Which occupied and virtual blocks of T1 and T2 matter: 9 electrons in 8 orbitals of CH₂=CH···CH₃···N=CH₂ with C1 1.75 Å from C5 and 2.16 Å from N

The reacting complex CH₂=CH···CH₃···N=CH₂, with C1 1.75 Å from C5 and 2.16 Å from N, in a straight line. Its heavy atoms lie in the xy plane. Bond lengths in Å: C5–C6 1.32. We keep 9 electrons in 8 localized ROHF/6-31G orbitals of the doublet, and freeze the other 30. Filled in the mean field: 1 = σ(C5–C6), 2 = σ(C1–C5), 3 = sp(N), 4 = πz(C5–C6). Half filled: 5 = p(N). Empty: 6 = πz*(C5–C6), 7 = σ*(C1–C5), 8 = σ*(C5–C6).

H = Σ h_pq E_pq + ½ Σ (pq|rs)(E_pq E_rs − δ_qr E_ps), where E_pq = a_p†a_q + b_p†b_q, and a and b annihilate up and down electrons. Our bounds are for this finite model, defined by these rounded integrals, with h_pq = h_qp, (pq|rs) = (qp|rs) = (rs|pq) and all others zero. Repulsion integrals under 12 were replaced by their mean field. All energies are in millihartree.
h11 = −3748, h22 = −3155, h33 = −2890, h44 = −2820, h55 = −2470, h66 = −2646, h77 = −2555, h88 = −2407, h12 = −119, h13 = −3, h15 = 4, h17 = 40, h18 = −153, h23 = 43, h25 = 38, h27 = 284, h28 = −71, h35 = 75, h37 = 10, h46 = −220, h57 = −75, h58 = 2, h78 = 35
(11|11) = 762, (11|22) = 389, (11|33) = 129, (11|44) = 514, (11|55) = 132, (11|66) = 521, (11|77) = 385, (11|88) = 681, (22|22) = 591, (22|33) = 192, (22|44) = 343, (22|55) = 196, (22|66) = 378, (22|77) = 560, (22|88) = 396, (33|33) = 770, (33|44) = 126, (33|55) = 606, (33|66) = 129, (33|77) = 218, (33|88) = 129, (44|44) = 451, (44|55) = 128, (44|66) = 464, (44|77) = 332, (44|88) = 495, (55|55) = 621, (55|66) = 132, (55|77) = 219, (55|88) = 132, (66|66) = 504, (66|77) = 368, (66|88) = 526, (77|77) = 582, (77|88) = 392, (88|88) = 663
(12|12) = 16, (14|14) = 64, (16|16) = 25, (17|17) = 17, (18|18) = 143, (24|24) = 15, (25|25) = 13, (26|26) = 22, (27|27) = 151, (28|28) = 18, (35|35) = 90, (46|46) = 139, (48|48) = 27, (57|57) = 13, (67|67) = 17, (68|68) = 41, (78|78) = 20
(11|17) = 13, (11|25) = −40, (11|27) = −111, (11|28) = 28, (11|35) = −12, (11|37) = −16, (11|57) = 37, (22|12) = 23, (22|17) = −27, (22|18) = 76, (22|25) = −47, (22|27) = −20, (22|35) = −24, (22|37) = −18, (22|46) = 100, (22|57) = 34, (33|25) = 51, (33|27) = 36, (33|37) = 49, (33|46) = 12, (33|57) = −52, (44|25) = −32, (44|27) = −80, (44|28) = 14, (44|37) = −13, (44|57) = 28, (55|25) = 51, (55|27) = 31, (55|37) = 34, (55|46) = 15, (55|57) = −54, (66|25) = −37, (66|27) = −97, (66|35) = −12, (66|37) = −15, (66|57) = 33, (77|12) = 16, (77|17) = −23, (77|18) = 78, (77|25) = −38, (77|27) = 14, (77|35) = −29, (77|37) = −16, (77|46) = 94, (77|57) = 28, (88|25) = −41, (88|27) = −115, (88|28) = 19, (88|35) = −12, (88|37) = −16, (88|57) = 38
(12|17) = −15, (12|18) = 13, (12|78) = −13, (14|26) = 17, (14|67) = −13, (14|68) = 47, (16|48) = 26, (17|78) = 15, (18|27) = −39, (18|46) = 107, (24|26) = 17, (24|67) = −15, (25|27) = 19, (25|46) = −13, (26|47) = −14, (26|67) = −18, (26|68) = 12, (27|46) = −40, (27|57) = −20, (28|46) = −12, (28|78) = −17, (47|67) = 13

We want the energy E of the lowest doublet to within 1, using only some blocks of the three-index conditions. A block takes each factor from one class of the mean field's orbitals: occupied (o), {1,2,3,4}; singly occupied (s), {5}; virtual (v), {6,7,8}. The variational 2-RDM (two-electron reduced density matrix) lower bound, or bootstrap, is a semidefinite program. Its unknowns are the one- and two-body moments (expectation values), and it minimizes ⟨H⟩ under conditions that the true state meets. The moments that it finds, the minimizer, need not be those of any state. They can be taken real, and averaged over spin rotations and the changes of orbitals' signs that leave H unchanged. For an open shell, averaging over rotations makes the program smaller but the bound weaker. We start with the sum rules ⟨N⟩ = 9, ⟨E_pq N⟩ = 9⟨E_pq⟩ and ⟨S²⟩ = ¾, and with ⟨O†O⟩ ≥ 0 for every O that removes two electrons (the P condition), adds two (Q) or moves one (G). At each step we try further conditions, shortlist them, and from that list keep the cheapest that meets the target, or else the cheapest that gains at least two thirds as much as the best. A new block can be a matrix of its own, or share one with other blocks, which adds the entries between them. If it joins the last matrix that we kept, we count only the rise in cost.

For orbital 1, say, α1 = a1†a1, β1 = b1†b1, α1′ = 1 − α1, n1 = E11, m1 = 2 − n1, q1 = n1 − 1, S1 is its spin, and z1, s1 and d1 project on zero, single and double occupation. A configuration lists the number of electrons in each orbital. The upper bound comes from a truncated configuration-interaction (CI) trial state, here multireference CISD (up to two electrons moved from 22221000 or 22201200), at −16592.79. Its main configurations, with their weights rounded down, are 22221000 94.0%, 22201200 3.1%, 20221020 1.1%, 12211101 0.72%, 21211110 0.26%, 02221002 0.23%. We build several such states with the help of full CI, which is affordable here, and pick one with a small error. Full CI also guides the search, by showing how much is left to gain. Numbers are computed in floating point unless they are called proved. Proved bounds are rounded outwards. Unproved energies and gains can be off by 1 in their last digit, as we round them so that they add up. Working uses the printed numbers, an expectation value given without working uses the unrounded moments, and a 0 may be a small number rounded.

Step 1. P, Q and G give −16601.23, which leaves a gap of 8.44. We show a few of the moments, rounded, in units of 10⁻⁴. We mostly pick ones that differ a lot from the trial state's, or that a test below depends on.
moment | meaning | trial state | minimizer
d7 | σ*(C1–C5) doubly occupied | 130 | 177
m2n7 | holes in σ(C1–C5) times electrons in σ*(C1–C5) | 551 | 712
S4·S5 | spin correlation of πz(C5–C6) and p(N) | 0 | 175
S5·S6 | spin correlation of p(N) and πz*(C5–C6) | 0 | 155
S5·S7 | spin correlation of p(N) and σ*(C1–C5) | 0 | −141
E72² | a pair from σ(C1–C5) to σ*(C1–C5) | −2201 | −2431
E61E84 | electrons from σ(C5–C6) to πz*(C5–C6) and from πz(C5–C6) to σ*(C5–C6) | 65 | −154
Against the trial state, the minimizer changes the terms of H that move no electrons by +13.4. Among the others, it saves most on moving a pair from σ(C1–C5) to σ*(C1–C5) (−3.5), then two electrons from σ(C5–C6) and πz(C5–C6) to πz*(C5–C6) and σ*(C5–C6) (−3.3), then a pair from πz(C5–C6) to πz*(C5–C6) (−2.1).

To find the numbered tests, we scan thousands of simple three-index inequalities at the minimizer, and pick a few that it breaks, favouring short ones with a large estimated gain.

Erdahl's T1 condition is ⟨O†O + OO†⟩ ≥ 0 for any sum O of products of three annihilators. The three-body terms cancel.
(1) This tests a diagonal element of T1 on σ(C1–C5), p(N) and σ*(C1–C5), with u = a2a5a7, writing (u,v) for ⟨u†v + vu†⟩.
(u,u) = ⟨α2α5α7 + α2′α5′α7′⟩ = ⟨¼ m2 + ¼ n7 − ¼ m2q5 − ¼ m2n7 + ¼ q5n7 + ⅓ S2·S5 + ⅓ S2·S7 + ⅓ S5·S7⟩ = ¼(371) + ¼(367) − ¼(−3) − ¼(712) + ¼(−32) + ⅓(−103) + ⅓(−1) + ⅓(−141) ≈ −82, which is impossible. The trial state gives 7.9.

T2 is like T1, but for products of a creator followed by two annihilators.
(2) This tests a diagonal element of T2 on p(N) and σ*(C1–C5), with u = b7†a5a7.
(u,u) = ⟨α5α7β7′ + α5′α7′β7⟩ = ⟨½ n7 − d7 + ⅔ S5·S7⟩ = ½(367) − 177 + ⅔(−141) = −87.5, which is impossible. The trial state gives 19.5.

A condition's cost is its number of Lagrange multipliers: one for an equation or inequality, and r(r + 1)/2 for each spin block with r rows, which makes 6304 for P, Q and G. Its least eigenvalue is that of its matrix at the current minimizer, in the moments' units, with a row for each distinct product of operators. Its gain is the rise in the bound when we add it and solve again.
condition | cost | least eigenvalue | gain
T1 on ooo | 220 | 9383 | 0.00
T1 on oos | 157 | 4564 | 0.00
T1 on oov | 1347 | −25 | 1.57
T1 on oss | 10 | 16 | 0.00
T1 on osv | 378 | −203 | 0.23
T1 on ovv | 744 | −40 | 0.76
T1 on ssv | 6 | 0.06 | 0.00
T1 on svv | 51 | 4562 | 0.00
T1 on vvv | 37 | 9391 | 0.00
T2 on o†oo | 2380 | −14 | 0.09
T2 on o†os | 664 | −164 | 0.07
T2 on o†ov | 5832 | −41 | 1.42
T2 on o†ss | 10 | 12 | 0.00
T2 on o†sv | 378 | 4530 | 0.00
T2 on o†vv | 744 | 9371 | 0.00
T2 on s†oo | 157 | 4562 | 0.00
T2 on s†os | 46 | 4738 | 0.00
T2 on s†ov | 378 | −192 | 0.19
T2 on s†ss | 1 | 5012 | 0.00
T2 on s†sv | 27 | 4765 | 0.00
T2 on s†vv | 51 | 4588 | 0.00
T2 on v†oo | 1347 | 9373 | 0.00
T2 on v†os | 378 | 4545 | 0.00
T2 on v†ov | 3294 | −37 | 2.14
T2 on v†ss | 6 | 27 | 0.00
T2 on v†sv | 216 | −147 | 0.10
T2 on v†vv | 423 | −13 | 0.08
We keep T1 on oov, and the gap falls to 6.87.

Step 2.
moment | meaning | trial state | minimizer
m4n6 | holes in πz(C5–C6) times electrons in πz*(C5–C6) | 1407 | 1583
S4·S5 | spin correlation of πz(C5–C6) and p(N) | 0 | 166
S5·S6 | spin correlation of p(N) and πz*(C5–C6) | 0 | 145
S5·S7 | spin correlation of p(N) and σ*(C1–C5) | 0 | −152
E61E84 | electrons from σ(C5–C6) to πz*(C5–C6) and from πz(C5–C6) to σ*(C5–C6) | 65 | −90

(3) This tests the spins and occupations of πz(C5–C6), p(N) and πz*(C5–C6) with the T2 operators u = E54a6 and v = E56a4.
(u,u) = ⟨½ m4 + ½ n6 + ½ m4q5 − ½ m4n6 − ½ q5n6 − 2 S4·S5⟩ = ½(866) + ½(878) + ½(107) − ½(1583) − ½(84) − 2(166) = −240, which is already impossible
(v,v) = ⟨½ m4 + ½ n6 + ½ m4q5 − ½ m4n6 − ½ q5n6 − 2 S5·S6⟩ = ½(866) + ½(878) + ½(107) − ½(1583) − ½(84) − 2(145) = −198, which is already impossible
(u,v) = ⟨−¼ m4 − ¼ n6 − ¼ m4q5 + ¼ m4n6 + ¼ q5n6 + S4·S5 − S4·S6 + S5·S6⟩ = −¼(866) − ¼(878) − ¼(107) + ¼(1583) + ¼(84) + 166 − (−42) + 145 = 307
For O = u − v, (O,O) = −240 + (−198) − 2(307) = −1052, which is impossible. The trial state gives 82.

(4) This tests the spins and occupations of πz(C5–C6), p(N) and πz*(C5–C6) with the T2 operators u = a5†a4a6 and v = b5†b4a6.
(u,u) = ⟨α4α5′α6 + α4′α5α6′⟩ = ⟨¼ m4 + ¼ n6 + ¼ m4q5 − ¼ m4n6 − ¼ q5n6 − ⅓ S4·S5 + ⅓ S4·S6 − ⅓ S5·S6⟩ = ¼(866) + ¼(878) + ¼(107) − ¼(1583) − ¼(84) − ⅓(166) + ⅓(−42) − ⅓(145) ≈ −72, which is already impossible
(v,v) = ⟨β4β5′α6 + β4′β5α6′⟩ = ⟨¼ m4 + ¼ n6 + ¼ m4q5 − ¼ m4n6 − ¼ q5n6 − ⅓ S4·S5 − ⅓ S4·S6 + ⅓ S5·S6⟩ = ¼(866) + ¼(878) + ¼(107) − ¼(1583) − ¼(84) − ⅓(166) − ⅓(−42) + ⅓(145) = 53
(u,v) = ⟨a4†b5†b4a5⟩ = ⟨−⅔ S4·S5⟩ = −⅔(166) ≈ −111
For O = 2u + v, (O,O) = 4(−72) + 53 + 4(−111) = −679, which is impossible. The trial state gives 99.

From here on we list a block on its own only if its least eigenvalue is negative, and among the six lowest for single blocks. We try only a few shared matrices: up to five that add a block to the last matrix that we kept and, from step 3, up to two that pair new blocks of the other type, T1 or T2. Where there are more to choose from, we compare their least eigenvalues, and favour low ones. We solve with 31 conditions, and list 11.
condition | cost | least eigenvalue | gain
T1 on osv | 378 | −188 | 0.39
T1 on ovv | 744 | −41 | 1.31
T2 on o†os | 664 | −152 | 0.15
T2 on s†ov | 378 | −176 | 0.26
T2 on v†ov | 3294 | −31 | 1.03
T2 on v†sv | 216 | −123 | 0.09
T1 on oov and oss in one matrix | 202 | −20 | 0.05
T1 on oov and osv in one matrix | 1746 | −194 | 0.52
T1 on oov and ovv in one matrix | 2688 | −44 | 2.13
T1 on oov and svv in one matrix | 537 | −6.9 | 0.15
T1 on oov and vvv in one matrix | 439 | −25 | 0.64
The last addition has raised the gain of T1 on osv from 0.23 to 0.39. We keep T1 on oov and ovv in one matrix, and the gap falls to 4.74.

Step 3.
moment | meaning | trial state | minimizer
S2·S5 | spin correlation of σ(C1–C5) and p(N) | 0 | −150
S4·S5 | spin correlation of πz(C5–C6) and p(N) | 0 | 151
S5·S6 | spin correlation of p(N) and πz*(C5–C6) | 0 | 177
S5·S7 | spin correlation of p(N) and σ*(C1–C5) | 0 | −191
E75 | an electron from p(N) to σ*(C1–C5) | −12 | 57

(5) This tests a diagonal element of T2 on σ(C1–C5), p(N) and σ*(C1–C5), with u = b5†a2a7.
(u,u) = ⟨α2β5′α7 + α2′β5α7′⟩ = ⟨¼ m2 + ¼ n7 + ¼ m2q5 − ¼ m2n7 − ¼ q5n7 + ⅓ S2·S5 + ⅓ S2·S7 + ⅓ S5·S7⟩ = ¼(364) + ¼(349) + ¼(29) − ¼(661) − ¼(−6) + ⅓(−150) + ⅓(−7) + ⅓(−191) ≈ −94, which is impossible. The trial state gives 13.5.

(6) This tests a diagonal element of T1 on πz(C5–C6), p(N) and πz*(C5–C6), with u = a4b5a6.
(u,u) = ⟨α4β5α6 + α4′β5′α6′⟩ = ⟨¼ m4 + ¼ n6 − ¼ m4q5 − ¼ m4n6 + ¼ q5n6 − ⅓ S4·S5 + ⅓ S4·S6 − ⅓ S5·S6⟩ = ¼(827) + ¼(825) − ¼(48) − ¼(1510) + ¼(13) − ⅓(151) + ⅓(−45) − ⅓(177) ≈ −98, which is impossible. The trial state gives 13.5.

We solve with 32 conditions, and list 13.
condition | cost | least eigenvalue | gain
T1 on osv | 378 | −208 | 0.64
T2 on o†os | 664 | −141 | 0.17
T2 on o†ov | 5832 | −8.6 | 0.20
T2 on s†ov | 378 | −190 | 0.59
T2 on v†ov | 3294 | −11 | 0.27
T2 on v†sv | 216 | −178 | 0.33
T1 on oov, ovv and ooo in one matrix | 2020 | −11 | 0.46
T1 on oov, ovv and oos in one matrix | 1681 | −12 | 0.09
T1 on oov, ovv and osv in one matrix | 2754 | −217 | 1.00
T1 on oov, ovv and svv in one matrix | 897 | −6.2 | 0.21
T1 on oov, ovv and vvv in one matrix | 739 | −10 | 0.41
T2 on s†ov and v†sv in one matrix | 1134 | −194 | 0.60
T2 on s†ov and v†ov in one matrix | 5832 | −194 | 0.84
The last addition has raised the gain of T1 on osv from 0.39 to 0.64. We keep T1 on oov, ovv and osv in one matrix, and the gap falls to 3.74.

Step 4.
moment | meaning | trial state | minimizer
s5 | p(N) singly occupied | 9988 | 9959
m2n7 | holes in σ(C1–C5) times electrons in σ*(C1–C5) | 551 | 646
m2n8 | holes in σ(C1–C5) times electrons in σ*(C5–C6) | 11 | 70
E62² | a pair from σ(C1–C5) to πz*(C5–C6) | −249 | −508
E81E64 | electrons from σ(C5–C6) to σ*(C5–C6) and from πz(C5–C6) to πz*(C5–C6) | −1488 | −1579
Against the trial state, the minimizer changes the terms of H that move no electrons by +7.7. Among the others, it saves most on moving two electrons from σ(C5–C6) and πz(C5–C6) to πz*(C5–C6) and σ*(C5–C6) (−2.3), then a pair from σ(C1–C5) to σ*(C1–C5) (−2.2), then two electrons from σ(C1–C5) and πz(C5–C6) to πz*(C5–C6) and σ*(C1–C5) (−0.9).

(7) This tests the amplitude for moving a pair from πz(C5–C6) to πz*(C5–C6) with the T1 operators u = a2b2a7, v = a4b4a7 and w = a6b6a7.
(u,u) = ⟨α2β2α7 + α2′β2′α7′⟩ = ⟨½ n7 + z2 − ½ m2n7⟩ = ½(342) + 158 − ½(646) = 6
(v,v) = ⟨α4β4α7 + α4′β4′α7′⟩ = ⟨½ n7 + z4 − ½ m4n7⟩ = ½(342) + 334 − ½(98) = 456
(w,w) = ⟨α6β6α7 + α6′β6′α7′⟩ = ⟨1 − n6 − ½ n7 + d6 + ½ n6n7⟩ = 10000 − 799 − ½(342) + 337 + ½(119) = 9426.5
(u,v) = ⟨a4†b4†b2a2⟩ = ⟨½ E42²⟩ = ½(52) = 26
(u,w) = ⟨a6†b6†b2a2⟩ = ⟨½ E62²⟩ = ½(−508) = −254
(v,w) = ⟨a6†b6†b4a4⟩ = ⟨½ E64²⟩ = ½(−3533) = −1766.5
For O = 19u + 3v + w, (O,O) = 361(6) + 9(456) + 9426.5 + 114(26) + 38(−254) + 6(−1766.5) = −1590.5, which is impossible. The trial state gives 2331.

We solve with 31 conditions, and list 10.
condition | cost | least eigenvalue | gain
T2 on o†ov | 5832 | −5.7 | 0.07
T2 on v†ov | 3294 | −7.2 | 0.10
T2 on v†vv | 423 | −1.3 | 0.01
T1 on oov, ovv, osv and ooo in one matrix | 2548 | −12 | 0.55
T1 on oov, ovv, osv and oos in one matrix | 2137 | −6.2 | 0.09
T1 on oov, ovv, osv and oss in one matrix | 442 | −8.7 | 0.05
T1 on oov, ovv, osv and svv in one matrix | 1149 | −8.1 | 0.27
T1 on oov, ovv, osv and vvv in one matrix | 943 | −10 | 0.41
T2 on o†vv and v†ov in one matrix | 7062 | −11 | 0.36
T2 on o†ov and v†oo in one matrix | 12651 | −9.9 | 0.28
We keep T1 on oov, ovv, osv and vvv in one matrix, and the gap falls to 3.33.

Step 5.
moment | meaning | trial state | minimizer
s5 | p(N) singly occupied | 9988 | 9961
z1 | σ(C5–C6) empty | 27 | 33
m1m2 | holes in σ(C5–C6) times holes in σ(C1–C5) | 8 | 51
S1·S4 | spin correlation of σ(C5–C6) and πz(C5–C6) | −34 | −41
E81E64 | electrons from σ(C5–C6) to σ*(C5–C6) and from πz(C5–C6) to πz*(C5–C6) | −1488 | −1577

(8) This tests the amplitude for moving an electron from σ(C5–C6) to σ(C1–C5) with the T2 operators u = b1†a1a4, v = b8†a4a8 and w = b2†a1a4.
(u,u) = ⟨α1β1′α4 + α1′β1α4′⟩ = ⟨½ m1 − z1 + ⅔ S1·S4⟩ = ½(156) − 33 + ⅔(−41) ≈ 17.7
(v,v) = ⟨α4α8β8′ + α4′α8′β8⟩ = ⟨½ n8 − d8 + ⅔ S4·S8⟩ = ½(151) − 30 + ⅔(21) = 59.5
(w,w) = ⟨α1β2′α4 + α1′β2α4′⟩ = ⟨½ m2 − ¼ m1m2 + ¼ m1m4 − ¼ m2m4 + ⅓ S1·S2 + ⅓ S1·S4 + ⅓ S2·S4⟩ = ½(345) − ¼(51) + ¼(101) − ¼(94) + ⅓(−2) + ⅓(−41) + ⅓(−28) ≈ 138
(u,v) = ⟨a1†b8†b1a8⟩ = ⟨−⅔ S1·S8⟩ = −⅔(−49) ≈ 33
(u,w) = ⟨−b2†b1 + b2†b1α1′ + b2†b1α4′⟩ = ⟨−½ E21 + ½ E21m1 + ⅓ E21m4 − ⅙ E24E41⟩ = −½(44) + ½(6) + ⅓(23) − ⅙(7) = −12.5
(v,w) = ⟨a8†b2†b8a1⟩ = ⟨⅙ E21n8 + ⅓ E81E28⟩ = ⅙(23) + ⅓(−33) ≈ −7.2
For O = 15u − 8v + w, (O,O) = 225(17.7) + 64(59.5) + 138 − 240(33) + 30(−12.5) − 16(−7.2) ≈ −251, which is impossible. The trial state gives 390.

We solve with 30 conditions, and list 9.
condition | cost | least eigenvalue | gain
T2 on o†ov | 5832 | −4.4 | 0.07
T2 on v†ov | 3294 | −1.9 | 0.01
T1 on oov, ovv, osv, vvv and ooo in one matrix | 2712 | −6.3 | 0.42
T1 on oov, ovv, osv, vvv and oos in one matrix | 2271 | −1.7 | 0.05
T1 on oov, ovv, osv, vvv and oss in one matrix | 474 | −7.4 | 0.04
T1 on oov, ovv, osv, vvv and ssv in one matrix | 354 | −3.8 | 0.01
T1 on oov, ovv, osv, vvv and svv in one matrix | 1224 | −9.9 | 0.28
T2 on o†ov and s†oo in one matrix | 7813 | −7.3 | 0.11
T2 on o†ov and v†oo in one matrix | 12651 | −7.0 | 0.18
We keep T1 on oov, ovv, osv, vvv and svv in one matrix, and the gap falls to 3.05.

Step 6.
moment | meaning | trial state | minimizer
s5 | p(N) singly occupied | 9988 | 9961
m1m2 | holes in σ(C5–C6) times holes in σ(C1–C5) | 8 | 45
m2n7 | holes in σ(C1–C5) times electrons in σ*(C1–C5) | 551 | 613
E75m5 | an electron from p(N) to σ*(C1–C5), times holes in p(N) | −41 | −79
E81E64 | electrons from σ(C5–C6) to σ*(C5–C6) and from πz(C5–C6) to πz*(C5–C6) | −1488 | −1579

(9) This tests the amplitude for moving an electron from p(N) to σ*(C1–C5) with the T1 operators u = a2b5a7, v = a2a5b5 and w = a5b5a7.
(u,u) = ⟨α2β5α7 + α2′β5′α7′⟩ = ⟨¼ m2 + ¼ n7 − ¼ m2q5 − ¼ m2n7 + ¼ q5n7 − ⅓ S2·S5 + ⅓ S2·S7 − ⅓ S5·S7⟩ = 9
(v,v) = ⟨α2α5β5 + α2′α5′β5′⟩ = ⟨½ + ½ q5 − ½ s5 − ½ m2q5⟩ = 19
(w,w) = ⟨α5β5α7 + α5′β5′α7′⟩ = ⟨½ − ½ q5 − ½ s5 + ½ q5n7⟩ = 8
(u,v) = ⟨a7†a5α2′ − a7†a5β5⟩ = ⟨−½ E75 + ½ E75m5 + ⅙ E75m2 + ⅙ E72E25⟩ = −15
(u,w) = ⟨−a5†a2 + a5†a2β5 + a5†a2α7⟩ = ⟨−½ E52 + ½ E52n5 + ⅙ E52n7 − ⅙ E72E57⟩ = −6
(v,w) = ⟨−a7†a2 + a7†a2α5 + a7†a2β5⟩ = ⟨½ E72q5⟩ = 1
For O = 3u + 2v + 2w, (O,O) = 9(9) + 4(19) + 4(8) + 12(−15) + 12(−6) + 8(1) = −55, which is impossible. The trial state gives 83.

We solve with 28 conditions, and list 8.
condition | cost | least eigenvalue | gain
T2 on o†ov | 5832 | −4.7 | 0.09
T2 on v†ov | 3294 | −1.6 | 0.00
T1 on oov, ovv, osv, vvv, svv and ooo in one matrix | 2904 | −5.3 | 0.36
T1 on oov, ovv, osv, vvv, svv and oos in one matrix | 2433 | −1.2 | 0.04
T1 on oov, ovv, osv, vvv, svv and oss in one matrix | 510 | −10 | 0.05
T1 on oov, ovv, osv, vvv, svv and ssv in one matrix | 381 | −3.7 | 0.01
T2 on o†ov and v†oo in one matrix | 12651 | −6.2 | 0.17
T2 on o†ov and v†vv in one matrix | 9279 | −6.0 | 0.15
We keep T1 on oov, ovv, osv, vvv, svv and ooo in one matrix, and the gap falls to 2.69.

Step 7. The unit is now 10⁻⁵.
moment | meaning | trial state | minimizer
q5 | excess electrons in p(N) | 39 | 188
s5 | p(N) singly occupied | 99879 | 99625
m2n7 | holes in σ(C1–C5) times electrons in σ*(C1–C5) | 5508 | 6091
E75 | an electron from p(N) to σ*(C1–C5) | −123 | 152
E81E64 | electrons from σ(C5–C6) to σ*(C5–C6) and from πz(C5–C6) to πz*(C5–C6) | −14882 | −15847
Against the trial state, the minimizer changes the terms of H that move no electrons by +6.26. Among the others, it saves most on moving two electrons from σ(C5–C6) and πz(C5–C6) to πz*(C5–C6) and σ*(C5–C6) (−2.26), then a pair from σ(C1–C5) to σ*(C1–C5) (−1.50), then two electrons from σ(C1–C5) and πz(C5–C6) to πz*(C5–C6) and σ*(C1–C5) (−0.87).

(10) This tests the amplitude for moving an electron from p(N) to σ*(C1–C5) with the T1 operators u = a2b5a7, v = a2a5b5 and w = a2a3b7.
(u,u) = ⟨α2β5α7 + α2′β5′α7′⟩ = ⟨¼ m2 + ¼ n7 − ¼ m2q5 − ¼ m2n7 + ¼ q5n7 − ⅓ S2·S5 + ⅓ S2·S7 − ⅓ S5·S7⟩ = 87
(v,v) = ⟨α2α5β5 + α2′α5′β5′⟩ = ⟨½ + ½ q5 − ½ s5 − ½ m2q5⟩ = 231
(w,w) = ⟨α2α3β7 + α2′α3′β7′⟩ = ⟨½ n7 + ¼ m2m3 − ¼ m2n7 − ¼ m3n7 + ⅓ S2·S3 − ⅓ S2·S7 − ⅓ S3·S7⟩ = 160
(u,v) = ⟨a7†a5α2′ − a7†a5β5⟩ = ⟨−½ E75 + ½ E75m5 + ⅙ E75m2 + ⅙ E72E25⟩ = −165
(u,w) = ⟨−a7†b5†b7a3⟩ = ⟨−⅙ E53n7 − ⅓ E73E57⟩ = 62
(v,w) = ⟨a3†b7†b5a5⟩ = ⟨½ E35E75⟩ = 2
For O = 3u + 2v − w, (O,O) = 9(87) + 4(231) + 160 + 12(−165) − 6(62) − 4(2) = −493, which is impossible. The trial state gives 909.

We solve with 26 conditions, and list 7.
condition | cost | least eigenvalue | gain
T2 on o†ov | 5832 | −31 | 0.02
T2 on v†ov | 3294 | −33 | 0.02
T1 on oov, ovv, osv, vvv, svv, ooo and oos in one matrix | 2777 | −33 | 0.11
T1 on oov, ovv, osv, vvv, svv, ooo and oss in one matrix | 590 | −101 | 0.06
T1 on oov, ovv, osv, vvv, svv, ooo and ssv in one matrix | 441 | −21 | 0.01
T2 on o†oo and v†ov in one matrix | 11146 | −51 | 0.09
T2 on o†ov and v†vv in one matrix | 9279 | −44 | 0.07
We keep T1 on oov, ovv, osv, vvv, svv, ooo and oos in one matrix, and the gap falls to 2.58.

We stop here, at our limit of seven steps.

T2′ extends T2 by letting each of its two squares add its own single annihilators, on any of the same orbitals, to O.
These seven additions cost 14637, and fall short of the target. For comparison, P, Q and G would leave 2.49 with all of T1 at a cost of 15792, or 0.93 with all of T2′ at a cost of 164856.

For the member of the multiplet with Sz = S, which S₊ annihilates, instead of the average over rotations, P, Q and G alone would cost 18200 and leave an energy gap of 7.52.

For the conditions that we kept, the Lagrange multipliers write H as a constant plus terms with nonnegative expectation values (a sum-of-squares certificate, too long to print). Rounding them and the trial state, checking in exact arithmetic and rounding the result outwards proves −16595.37 ≤ E ≤ −16592.78.
Evaluating the certificate in the trial state shows where the remaining gap is, rounded so as to add up: 0.05 in P, 0.07 in Q, 1.73 in G and 0.73 in T1 on oov, ovv, osv, vvv, svv, ooo and oos in one matrix. Full CI gives −16593.49, so 0.70 of the gap is the trial state's own error.